Two protons and three neutrons in the 0f7/2 shell with pairing and a quadrupole force: bounds on the lowest T = 1/2 level

Two protons and three neutrons occupy one j = 7/2 orbit, a finite basis of 16 states, as in the simplest model of ⁴⁵Ti on a ⁴⁰Ca core. In MeV,
H = −1.5 n₀ − 0.81 n₁ − 0.47 n₂ − 0.05 n₃ + 0.33 n₄ + 0.52 n₅ + 0.33 n₆ − 0.47 n₇,
where n_J counts the pairs of angular momentum J = 0, …, 7 (isospin 1 for even J, 0 for odd). The pair energies are those of a quadrupole–quadrupole attraction, rounded, with a further 0.5 MeV of attraction for J = 0. Bound E, the lowest of the 82 levels with isospin T = 1/2 and any total spin I.

Bounds are rounded outwards (lower ones down, upper ones up), and the certificate's collected terms down. Gaps and percentages come from the printed numbers.

⟨H⟩ depends only on the mean n_J ≥ 0, so minimizing it under any conditions that every state obeys bounds E from below. There are 5·4/2 = 10 pairs, so E ≥ 10·(−1.5) = −15. Written as a sum over pairs, T² fixes Y = n₀ + n₂ + n₄ + n₆ at T(T + 1)/2 + 3·5·3/8 = 6. These sum rules give −12.24, at n₀ = 6 and n₁ = 4.

The square of the rank-k multipole operator (k = 1, …, 7) can't be negative. Recoupled into pairs, it is G_k = 5 + 2 Σ R_k(J) n_J ≥ 0, with R_k(J) = −8(−1)^J{7/2 7/2 J; 7/2 7/2 k} (a 6j symbol). The isovector one (k ≥ 1) is G′_k = 15 + 2 (Σ_(J even) − 3 Σ_(J odd)) R_k(J) n_J ≥ 0. The SO(5) quasi-spin Casimir gives n₀ = [(5 − v)(17 − v)/4 + t(t + 1) − 3/4]/8 at seniority v and reduced isospin t. State counting allows (v, t) = (1, 1/2), (3, 3/2), (3, 1/2) and (5, 1/2), with n₀ = 2, 5/4, 7/8 and 0, so n₀ ≤ 2.

Of these 15 inequalities the minimum violates six. Each step imposes the violated one that raises the bound most. Only the closest runners-up are named, and bounds come from the unrounded minima.
1. G₃ = 5 − (462 n₀ + 286 n₁ + 22 n₂ − 186 n₃ − 202 n₄ + 6 n₅ + 238 n₆ − 98 n₇)/231 is −12.0 there. Imposing G₃ ≥ 0 gives E ≥ −8.02, at n₀ = 283/88, n₂ = 245/88 and n₇ = 4. In its place, n₀ ≤ 2 would give −8.12, G₅ (which was −7.4) would give −9.75 and G₁ (which was −14) would give −10.35.
2. G₇ = 5 − (12870 n₀ − 10010 n₁ + 6006 n₂ − 2730 n₃ + 910 n₄ − 210 n₅ + 30 n₆ − 2 n₇)/6435 is −4.03 there. Imposing G₇ ≥ 0 gives E ≥ −7.11, at n₀ ≈ 1.8016, n₁ ≈ 1.6206, n₂ ≈ 4.1984 and n₇ ≈ 2.3794. In its place, n₀ ≤ 2 would give −7.24 and G′₁ (which was −15) would give −7.64.
3. G₁ = 5 − (126 n₀ + 118 n₁ + 102 n₂ + 78 n₃ + 46 n₄ + 6 n₅ − 42 n₆ − 98 n₇)/63 is −4.73 there. Imposing G₁ ≥ 0 gives E ≥ −6.05, at n₀ ≈ 3.1622, n₁ ≈ 1.0583, n₄ ≈ 2.2630, n₆ ≈ 0.57472 and n₇ ≈ 2.9417. In its place, G′₇ (which was −0.087) would give −7.09.
4. G′₁ = 15 − (126 n₀ − 354 n₁ + 102 n₂ − 234 n₃ + 46 n₄ − 18 n₅ − 42 n₆ + 294 n₇)/63 is −0.375 there. Imposing G′₁ ≥ 0 gives E ≥ −5.99, at n₀ ≈ 3.12, n₁ ≈ 1.09, n₄ ≈ 2.27, n₆ ≈ 0.608 and n₇ ≈ 2.91. In its place, n₀ ≤ 2 would give −6.03.
5. Imposing n₀ ≤ 2 gives E ≥ −5.83, at n₀ = 2, n₁ ≈ 1.086, n₂ ≈ 2.374, n₄ ≈ 0.5297, n₆ ≈ 1.096 and n₇ ≈ 2.914. In its place, G₅ (which was −3.4) would give −5.90.
Now all 15 hold, and G₇ is no longer tight. For a certificate, subtract the conditions with rounded multipliers, collect terms, and give all 10 pairs the lowest coefficient:
H ≥ H − 0.3667 G₃ − 0.3553 G₁ − 0.1447 G′₁ − 0.1411 (2 − n₀) − 0.8777 (Y − 6)
≥ −0.7965 − 0.5032 n₀ − 0.5036 n₁ − 0.5033 n₂ − 0.4429 n₃ − 0.5033 n₄ + 0.5220 n₅ − 0.5033 n₆ − 0.5030 n₇
≥ −0.7965 − 10·0.5036 ≥ −5.84. The unrounded certificate, which isn't printed, proves the stronger −5.83.
Leaving out one group at a time, the linear program falls to −7.29 without the odd-rank G_k, to −6.03 without the G′_k and to −5.90 without seniority, and can spare the even-rank G_k.

Trial states in this sector bound E from above. The one of seniority 1, with n_J ≈ 2.00, 0.33, 0.74, 0.78, 1.33, 1.22, 1.93, 1.67, gives E ≤ −2.72. The best T = 1/2 vector in 133 determinants (30 ms), with n_J ≈ 1.01, 0.83, 2.76, 0.59, 0.70, 0.11, 1.53, 2.47, gives E ≤ −3.89. The best vector's excess of 1.95 MeV over −5.84 comes from the certificate's terms (multiplier times value in the unrounded state), led by 0.3667·2.23 for G₃ (42%), 0.1447·4.38 for G′₁ (33%), 0.3553·0.556 for G₁ (10%), 0.1411·0.987 for (2 − n₀) (7%) and 1.0256·0.105 for n₅ (6%).

For O of the form a†a†a† (T1) or a†a†a (T2), the three-body terms of O†O + OO† ≥ 0 cancel, which leaves 37 matrix conditions on the n_J, of size ≤ 8. Step 5 violates ten, above all T2 at rank 9/2 and isospin 1/2. That one implies −48 n₀ + 147 n₁ − 22 n₂ + 165 n₃ + 12 n₄ + 68 n₅ + 34 n₆ − 47 n₇ ≥ 0, where step 5 has −82, and this cut alone gives −5.44. With all 37, a minimum (uncertified) has n_J ≈ 1.98, 0.86, 1.90, 0.55, 0.76, 0.00, 1.36, 2.58.
conditions | E ≥ | gap | time
sum rules | −12.24 | 201% | <1 ms
linear program | −5.83 | 47% | 2 ms
+ T1 | −5.83 | 47% | 30 ms
+ T2 | −5.11 | 29% | 80 ms
Gaps to the upper bound are shares of the 4.16 MeV of binding below 0.27, the mean energy of all T = 1/2 states. So −5.11 ≤ E ≤ −3.89 MeV, with the lower bound from the T2 row, whose own certificate isn't printed.

With two protons, other numbers of neutrons and the least isospin that each allows, the two lower bounds and the upper one are:
neutrons | levels | linear program | + T1, T2 | E ≤
1 | 16 | −2.82 | −2.78 | −2.28
2 | 30 | −5.14 | −4.76 | −4.56
3 | 82 | −5.83 | −5.11 | −3.89
4 | 124 | −6.08 | −4.90 | −4.53
5 | 111 | −5.82 | −4.14 | −2.67
The second difference E(2) + E(4) − 2E(3) is therefore between −1.88 and 1.13 MeV. Its sign is left open.